Four-photon Rabi model with a Kerr term: can a converged truncation be trusted?

A doublet (σz = ±1, σ₊ = σ₋† = |↑⟩⟨↓|) couples to an untruncated oscillator a. In units of a's quantum,
H = a†a + 2.5σz + 0.009a†²a² + 0.005(a⁴ + a†⁴)(σ₊ + σ₋).
Among the states that H connects to |1,↓⟩ (one quantum), the lowest level seems to settle when a few are kept. Is that plateau the sector's ground energy?

Bounds are rounded outwards (lower ones down, upper ones up).

a⁴σ₊ annihilates |1,↓⟩, and a†⁴σ₊ and a†⁴σ₋ alternately generate |1,↓⟩, |5,↑⟩, |9,↓⟩, |13,↑⟩, |17,↓⟩, …. In this chain d(n) = ⟨n|H|n⟩ and β(n) = ⟨n−1|H|n⟩², counting sites from 0.
|8j+1,↓⟩: d(2j) = (8j+1) − 2.5 + 0.009(8j+1)(8j) = 0.576j² + 8.072j − 1.5, β(2j) = 0.000025(8j+1)(8j)(8j−1)(8j−2).
|8j+5,↑⟩: d(2j+1) = (8j+5) + 2.5 + 0.009(8j+5)(8j+4) = 0.576j² + 8.648j + 7.68, β(2j+1) = 0.000025(8j+5)(8j+4)(8j+3)(8j+2).
Thus d = −1.5, 7.68, 7.148, 16.904, 16.948, 27.28, 27.9, 38.808, … and β = 0, 0.003, 0.0756, 0.429, 1.428, 3.591, 7.59, 14.2506, ….

Cut after sites 1, 2, 3, 4, 6 and 8, the chain gives the upper bounds −1.50032678, −1.50032709, −1.50032709, −1.50032709, −1.50032709 and −1.50032709.

Further along, a flat wave of alternating sign has about this energy:
n | (d(n) + d(n+1))/2 | β(n+1) | β(n+2) | mean d minus both √β
4 | 22.114 | 3.591 | 7.59 | 17.5
20 | 144.29 | 1214.871 | 1464.9756 | 71.2
100 | 1861.09 | 662685.543 | 689356.5756 | 217
400 | 24715.09 | 165278150.163 | 166933506.0756 | −1061
2000 | 584363.09 | 102579313630.803 | 102784536330.0756 | −56517

Far out, d grows as 0.576j² and √β as 0.32j². Put the amplitudes 1, −1, … on the 20 sites from n = 2j, which have 19 links between them. The energy is (Σd − 2Σ√β)/20:
j | Σd | Σ√β ≥ | energy ≤
50 | 43486.52 | 18395.7 | 334.8
250 | 788862.52 | 395203.7 | −77.2
500 | 3016582.52 | 1550213.7 | −4192.2
1000 | 11792022.52 | 6140233.7 | −24422.2
5000 | 289355542.52 | 152300393.7 | −762262.2
Its leading term is (0.576 − 38·0.32/20)j² ≈ −0.0320j², which tends to −∞. So H has no lower bound in this sector, and −1.50032709 is not a ground-state energy.

Longer cuts give −1.50032709 after site 180, −133.95 after site 300 and −2994 after site 600.